Onsager's bound for 35 line charges in a round harmonic trap

35 classical line charges (or point vortices) move in a plane: 6 of kind A (charge q = 3, stiffness s = 1), 2 of kind B (charge q = 1, stiffness s = 3), 2 of kind C (charge q = 1, stiffness s = 6) and 25 of kind D (charge q = 1, stiffness s = 8). A pair at distance r has the energy −qq′ ln r, and the trap gives each particle qsρ²/2, where ρ is its distance from the centre. Enclose the lowest energy E₀.

Bounds are rounded outwards (lower ones down, upper ones up). Percentage gaps come from the printed bounds.

Onsager's idea is to smear each charge over a disc of radius a. By Newton's theorem that can only lower the repulsions, and it adds the self-energy q²(1/8 − ½ ln a). The result is a charged fluid, whose energy is convex in its density, so it can't lie below the fluid's equilibrium.

The fluid. A layer that encloses the charge y balances at ρ² = y/s, and adds (y/2)(1 − ln(y/s)) per unit charge, whose integral is y²(3/8 − ¼ ln(y/s)). Stiffer kinds lie inside, with empty gaps between them.
kind | y | ρ | energy
D | 0 to 25 | 0 to 1.768 | 56.34
C | 25 to 27 | 2.041 to 2.121 | −12.13
B | 27 to 29 | 3 to 3.109 | −34.55
A | 29 to 47 | 5.385 to 6.856 | −905.27
The total is −895.61.

Smearing also raises a particle's trap energy by (1/4)qsa². The two costs are least at a² = q/s, when the disc has the fluid's density, and then total q²(3/8 − ½ ln a). The table uses the unrounded a.
kind | a | cost each | cost in all
A | 1.7321 | 0.90312 | 5.42
B | 0.5774 | 0.64965 | 1.30
C | 0.4082 | 0.82294 | 1.65
D | 0.3536 | 0.89486 | 22.37
Subtracting 30.74 gives E₀ ≥ −926.4.

The best of 300 numerical descents gives −926.4 ≤ E₀ ≤ −915.0. Its particles lie at these ρ:
kind | fluid | crystal | 2a | median distance to the nearest particle of any kind
A | 5.39–6.86 | 6 at 6.02–6.05 | 3.46 | 3.86
B | 3.00–3.11 | 2 at 3.03 | 1.15 | 1.64
C | 2.04–2.12 | 2 at 2.02 | 0.82 | 0.87
D | 0.00–1.77 | 1 at 0.28, 2 at 0.44, 7 at 0.80–0.94, 2 at 1.15, 13 at 1.45–1.55 | 0.71 | 0.62

Overlapping discs account for 0.1% of the gap (uncertified, from unrounded values): 43 DD pairs within 0.71, the closest at 0.60. The rest is the smeared crystal's energy above the fluid's. Relative to Σq² = 83, the gap is 14%. Other shapes, each at its best size, do no better:
smearing | lower bound | gap
hollow rings | −930.4 | 19%
Gaussian clouds | −928.0 | 16%
discs of one radius, 0.593 | −948.5 | 40%